Counting the vibrational levels of ¹¹⁵In⁺–⁴⁰Ar

Let ρ = r/(3.3 Å) > 0 be the scaled separation in ¹¹⁵In⁺–⁴⁰Ar, and u = 1/ρ. Without rotation, in cm⁻¹,

H = −B d²/dρ² + V, B = 0.05221, V = −1263u⁴ + 4123u⁶ − 15825u⁸ + 21085u¹⁰ − 11154u¹² + 2162u¹⁴.

B belongs to the reduced mass 29.65 daltons. V was fitted to counterpoise-corrected CCSD(T) energies in a diffuse triple-zeta basis from 2.8 to 7.1 Å (rms error 0.04% of the depth), so its coefficients are not the true long-range constants. The rounded numbers define H, whose continuum starts at 0.

Bound the number N of negative eigenvalues, and the scattering length of this model. All claims are about this model, not about experiment.

Bounds on the scattering length, and figures marked "at least" or "at most", are rounded outwards (lower ones down, upper ones up).

The substitution ψ(ρ) = ρφ(u) turns ⟨H⟩/B into ∫(φ′² + qφ²)du, where bound states have φ(0) = 0, and

q = V/(Bu⁴) ≈ −24190 + 78970u² − 303100u⁴ + 403800u⁶ − 213600u⁸ + 41410u¹⁰.

The long tail is now a finite well, since q ≥ 0 beyond u ≈ 1.16413. Bargmann's bound is the integral of u|q| over that well, about 16391.52 − 36257.58 + 125729.62 − 170266.16 + 97650.61 − 21375.6 = 11872.41, so N ≤ 11872.

The curve Au⁶ − Cu⁴ is solvable at zero energy, by u·exp(−√(A/B)u²/2) times Laguerre polynomials, and gains a level each time C/√(AB) passes 3, 7, 11, …. It lies under V for A = 1300 and C = 2213, as 950 + 2823u² − 15825u⁴ + 21085u⁶ − 11154u⁸ + 2162u¹⁰ ≥ 0. Then C/√(AB) = 268.62, so N ≤ 67.

By Sturm's oscillation theorem, N is the number of nodes of the solution of φ″ = qφ that decays into the repulsive wall; it need not vanish at u = 0. Enclose q between staircases and integrate from a point beyond which q ≥ 0. The higher staircase, started with φ = 0, raises H and can only lose nodes. The lower one, started with φ′ = 0, can only gain them. On 5 steps of 0.24, with the phase 0.24√(−q) of each step in units of π:

u | q at most | phase | nodes so far | q at least | phase | nodes so far
1.2 to 0.96 | 4700 | – | 0 | −19400 | 10.64 | 11
0.96 to 0.72 | −19300 | 10.61 | 10 | −23400 | 11.69 | 22
0.72 to 0.48 | −17700 | 10.16 | 21 | −22400 | 11.43 | 34
0.48 to 0.24 | −17600 | 10.13 | 31 | −20600 | 10.96 | 45
0.24 to 0 | −20500 | 10.94 | 42 | −24200 | 11.88 | 57

These staircases give 42 ≤ N ≤ 57. Once the two counts agree, no level crosses zero between the staircases, and the scattering length −3.3φ′(0)/φ(0) Å lies between theirs. Starting from u = 1.3:

steps | N | scattering length (Å) | time
16 | 48 to 53 | no bound | 60 ms
64 | 50 to 51 | no bound | 200 ms
256 | 50 to 51 | no bound | 20 ms
1024 | 50 | [−826, −460] | 70 ms
4096 | 50 | [−654, −573] | 300 ms
16384 | 50 | [−622, −602] | 1.1 s
65536 | 50 | [−614.6, −609.7] | 4.5 s

So ¹¹⁵In⁺–⁴⁰Ar has exactly 50 vibrational levels in this model. Bargmann's integral is 237 times that, and the solvable curve has 17 too many. The semiclassical count, the integer part of ∫√(−q)du/π + 1/4 = 50.778, is right. Gribakin and Flambaum's estimate of the length is −513.262 tan 50.2779057π = −612.18 Å, which is not excluded. Some other isotopes, with 65536 steps:

pair | B | semiclassical | N | scattering length (Å)
¹¹³In⁺–³⁶Ar | 0.05674 | 48.72 | 48 | [−406.1, −402.9]
¹¹⁵In⁺–³⁶Ar | 0.05652 | 48.81 | 48 | [−744.7, −738.5]
¹¹³In⁺–³⁸Ar | 0.05449 | 49.71 | 49 | [−390.0, −386.8]
¹¹⁵In⁺–³⁸Ar | 0.05424 | 49.82 | 49 | [−815.7, −808.7]

Gaps and ratios use the printed bounds unless stated. Intermediate decimals and uncertified values are each rounded from full precision.